A quadrilateral in the magnetic field B = 5

The vertices are (0, 0), (2, 0), (4, 1) and (1, 2). Bound the lowest eigenvalue λ₁ of the continuum (−i∇ − A)², with curl A = B and hard walls.

Bounds, including that on |A|, are rounded outwards (lower ones down, upper ones up). Percentages come from the printed bounds.

The flux is 5×4.5/2π = 3.58 quanta. Take A = B(−0.7y + 0.6, 0.3x − 0.4).

corner | A/B | squared
(0, 0) | (0.6, −0.4) | 0.52
(2, 0) | (0.6, 0.2) | 0.4
(4, 1) | (−0.1, 0.8) | 0.65
(1, 2) | (−0.8, −0.1) | 0.65

So |A| ≤ 0.807B, and by the triangle inequality no √λₙ moves faster than 0.807 per unit of B. If the bound so carried for level n exceeds Ritz value n − 1, Lehmann–Goerisch restores tight lower bounds below n. Each step thus spends at least one level. At B = 0, where Lehmann–Goerisch starts the chain from Liu's bound on a higher level, 5.1569 ≤ λ₁ ≤ 5.1570. Each row carries one bound to the next field, checks it against the Ritz value below it, and encloses λ₁ there.

at the old B | new B | carried bound | Ritz | λ₁
λ₂₆ ≥ 90.73 | 0.05 | (√90.73 − 0.04035)² ≥ 89.96 | λ₂₅ ≤ 86.84 | 5.157 to 5.158
λ₂₄ ≥ 84.25 | 0.1 | (√84.25 − 0.04035)² ≥ 83.51 | λ₂₃ ≤ 80.36 | 5.157 to 5.158
λ₂₃ ≥ 79.11 | 0.15 | (√79.11 − 0.04035)² ≥ 78.39 | λ₂₂ ≤ 76.94 | 5.158 to 5.159
λ₂₁ ≥ 74.82 | 0.25 | (√74.82 − 0.0807)² ≥ 73.43 | λ₂₀ ≤ 71.82 | 5.160 to 5.161
λ₂₀ ≥ 71.09 | 0.3 | (√71.09 − 0.04035)² ≥ 70.41 | λ₁₉ ≤ 69.11 | 5.162 to 5.163
λ₁₉ ≥ 68.04 | 0.45 | (√68.04 − 0.12105)² ≥ 66.05 | λ₁₈ ≤ 64.64 | 5.169 to 5.170
λ₁₈ ≥ 64.12 | 0.55 | (√64.12 − 0.0807)² ≥ 62.83 | λ₁₇ ≤ 61.27 | 5.175 to 5.176
λ₁₆ ≥ 60.10 | 0.9 | (√60.10 − 0.28245)² ≥ 55.80 | λ₁₅ ≤ 54.98 | 5.206 to 5.207
λ₁₅ ≥ 54.63 | 1.1 | (√54.63 − 0.1614)² ≥ 52.27 | λ₁₄ ≤ 51.64 | 5.230 to 5.231
λ₁₄ ≥ 51.37 | 1.3 | (√51.37 − 0.1614)² ≥ 49.08 | λ₁₃ ≤ 48.72 | 5.259 to 5.260
λ₁₂ ≥ 46.97 | 1.75 | (√46.97 − 0.36315)² ≥ 42.12 | λ₁₁ ≤ 41.64 | 5.343 to 5.344
λ₁₁ ≥ 41.45 | 1.95 | (√41.45 − 0.1614)² ≥ 39.39 | λ₁₀ ≤ 39.24 | 5.387 to 5.388
λ₁₀ ≥ 38.85 | 2.25 | (√38.85 − 0.2421)² ≥ 35.89 | λ₉ ≤ 35.62 | 5.463 to 5.464
λ₉ ≥ 35.46 | 2.65 | (√35.46 − 0.3228)² ≥ 31.71 | λ₈ ≤ 31.47 | 5.580 to 5.581
λ₈ ≥ 31.39 | 2.85 | (√31.39 − 0.1614)² ≥ 29.60 | λ₇ ≤ 29.48 | 5.646 to 5.647
λ₇ ≥ 29.33 | 3.3 | (√29.33 − 0.36315)² ≥ 25.52 | λ₆ ≤ 25.30 | 5.809 to 5.810
λ₆ ≥ 25.24 | 3.8 | (√25.24 − 0.4035)² ≥ 21.34 | λ₅ ≤ 21.03 | 6.016 to 6.017
λ₅ ≥ 21.00 | 4.1 | (√21.00 − 0.2421)² ≥ 18.83 | λ₄ ≤ 18.45 | 6.153 to 6.154
λ₄ ≥ 18.42 | 4.75 | (√18.42 − 0.52455)² ≥ 14.19 | λ₃ ≤ 14.02 | 6.481 to 6.482
λ₃ ≥ 14.00 | 5 | (√14.00 − 0.20175)² ≥ 12.53 | λ₂ ≤ 9.712 | 6.61857 to 6.61869

After 20 steps with 551 quintic functions (5.0 s), 6.61857 ≤ λ₁ ≤ 6.61869, a width of 0.0082% of the magnetic shift, which is about 6.61869 − 5.1569 = 1.46179. Also 9.711 ≤ λ₂ ≤ 9.712. The Landau bound λ₁ ≥ B reaches 76% of λ₁, and the diamagnetic bound, which is the field-free 5.1569, reaches 78%. Uncertified, the field-free state has the position covariance C ≈ [0.190, 0.0050; 0.0050, 0.0961], so its shift B² det C/tr C ≈ 1.59 in the best linear gauge is 1.09 times the true one.